Barta bounds for the 6hφ level of NeLi¹²⁺ at R = 2.5

An electron in ℝ³ has H = −½Δ − 10/r_A − 3/r_B in atomic units, with A and B fixed 2.5 apart. With ξ = (r_A+r_B)/2.5 and η = (r_B−r_A)/2.5, 6hφ is ρ³e^(3iφ)f(ξ)g(η), in cylindrical ρ and φ, where f has no node and g has 2 nodes. We enclose its energy E without any integral.

Bounds are rounded outwards (lower ones down, upper ones up). Gaps come from the printed bounds.

For E = −(8/25)p², 2r_Ar_B(H−E) acts on fg as the sum of
X = −(ξ²−1)∂² − 8ξ∂ + p²(ξ²−1) − 32.5ξ and Y = −(1−η²)∂² + 8η∂ + p²(1−η²) − 17.5η.
X's lowest eigenvalue α and Y's third β grow with p and cancel at 6hφ, so α + β ≥ 0 at some p proves E ≥ −(8/25)p². Barta's inequality, applied between the nodes, keeps them within the ranges of Xf/f and Yg/g for trial functions with the right numbers of nodes. These ratios have poles unless Xf and Yg vanish at the nodes.

From below, take p = 2.695, t = (ξ−1)/(ξ+1) in [0,1), and f = (ξ+1)^(2.03) e^(−2.695ξ)h(t). Then Xf/f has the term (5.39×6.03 − 32.5)ξ ≥ 0.0017, and the rest is −19.0617 − 10.2109t − [t(1−t)²h″ + (4 − 8.72t − 6.06t²)h′]/h. Put h = exp(∫v dt) with v = 0.763. That makes the rest
−22.1137 − 4.1397t + 5.7881t² − 0.5822t³,
whose turning and end values are −22.1137 at t = 0, −22.8829 at 0.38 and −21.0475 at 1. Adding the ξ term's 0.0017, α ≥ −22.882.
Put g = (η+0.044)(η−0.565)exp(∫v dη) with v = ℓ + (η+0.044)(η−0.565)(−0.08 + 0.009η), where ℓ ≈ 1.4810 + 0.3481η has the least degree that makes Yg vanish at −0.044 and 0.565. Then Yg/g = 7.2630 − 17.5η − 7.2630η² − (1−η²)(2.5889 + 0.9862η − 0.0724η² − 0.0393η³ + 0.0142η⁴ − 0.0015η⁵ + (8×10⁻⁵)η⁶) + 8η(1.4830 + 0.3896η − 0.0847η² + 0.009η³) − (−18.2909 − 6.6162η − 1.4399η² + 0.3294η³ − 0.036η⁴), the last bracket coming from differentiating the factor (η+0.044)(η−0.565). That is
22.9651 − 0.0060η − 0.0451η² + 0.0186η³ + 0.0214η⁴ − 0.0378η⁵ + 0.0141η⁶ − 0.0015η⁷ + (8×10⁻⁵)η⁸,
whose turning and end values are 22.9823 at η = −1, 22.9540 at −0.68, 22.9653 at −0.06 and 22.9289 at 1. So β ≥ 22.928, α + β ≥ 0.046, and E ≥ −(8/25)(2.695)² ≥ −2.3242. Here and below, coefficients are shown rounded, but each step and value uses the exact ones.

From above, take p = 2.6, and f = (ξ+1)^(2.25) e^(−2.6ξ)h(t). Then Xf/f has the term (5.2×6.25 − 32.5)ξ = 0, and the rest is −20.7 − 11.813t − [t(1−t)²h″ + (4 − 7.9t − 6.5t²)h′]/h. Put h = exp(∫v dt) with v = 0.82. That makes the rest
−23.98 − 6.007t + 6.675t² − 0.672t³,
whose turning and end values are −23.980 at t = 0, −25.400 at 0.49 and −23.985 at 1. So α ≤ −23.98.
Put g = (η+0.04)(η−0.56)exp(∫v dη) with v = ℓ + (η+0.04)(η−0.56)(−0.07 + 0.01η), where ℓ ≈ 1.512 + 0.151η has the least degree that makes Yg vanish at −0.04 and 0.56. Then Yg/g = 6.76 − 17.5η − 6.76η² − (1−η²)(2.479 + 0.415η − 0.163η² + 0.002η³ + 0.009η⁴ − 0.002η⁵ + 0.0001η⁶) + 8η(1.514 + 0.187η − 0.075η² + 0.01η³) − (−18.993 − 6.497η − 0.635η² + 0.290η³ − 0.04η⁴)
= 23.274 + 0.694η − 1.990η² − 0.479η³ − 0.052η⁴ + 0.004η⁵ + 0.009η⁶ − 0.002η⁷ + 0.0001η⁸,
whose turning and end values are 21.025 at η = −1, 23.332 at 0.16 and 21.458 at 1. So β ≤ 23.34, α + β ≤ −0.64, and E ≤ −(8/25)(2.6)² ≤ −2.16.

At p = 2.695, α's floor −22.882 becomes −29.28 without the coefficient 0.763. At p = 2.695, β's floor 22.928 becomes 19.90 with the node −0.044 at −0.094, 13.12 with the node −0.044 at 0.006, 10.33 with the node 0.565 at 0.515, 17.52 with the node 0.565 at 0.615, 22.02 without the coefficient −0.08 and 22.87 without the coefficient 0.009. Without (ξ+1)^(2.03), Xf/f would fall like −10.94ξ and give no bound.

Tuning p, the nodes and the polynomials in the two exponents, of the listed degrees in t and η, gives these bounds on E. It starts from a fit to the finite-difference results below. The slack is how far the floors lie under α and β at the true p.
degrees | lower | upper | gap/(−E) | slack under α, β | time
0, 2 | −2.68 | −2.00 | 29% | 6, 0.3 | 0.1 s
0, 3 | −2.66 | −2.01 | 28% | 6, 0.01 | 0.1 s
1, 4 | −2.320 | −2.249 | 3.1% | 0.05, 0.001 | 0.2 s
1, 5 | −2.320 | −2.249 | 3.1% | 0.05, 0.0002 | 0.2 s
2, 6 | −2.3173 | −2.3156 | 0.073% | 0.01, 3×10⁻⁵ | 0.2 s
3, 8 | −2.31644 | −2.31620 | 0.010% | 0.0003, <10⁻⁶ | 0.2 s
4, 10 | −2.3164170 | −2.3164072 | 0.00042% | 9×10⁻⁵, <10⁻⁶ | 0.3 s

Finite differences, uncertified, give E ≈ −2.31641 and α = −β ≈ −22.94, with g vanishing at η ≈ −0.044 and 0.565.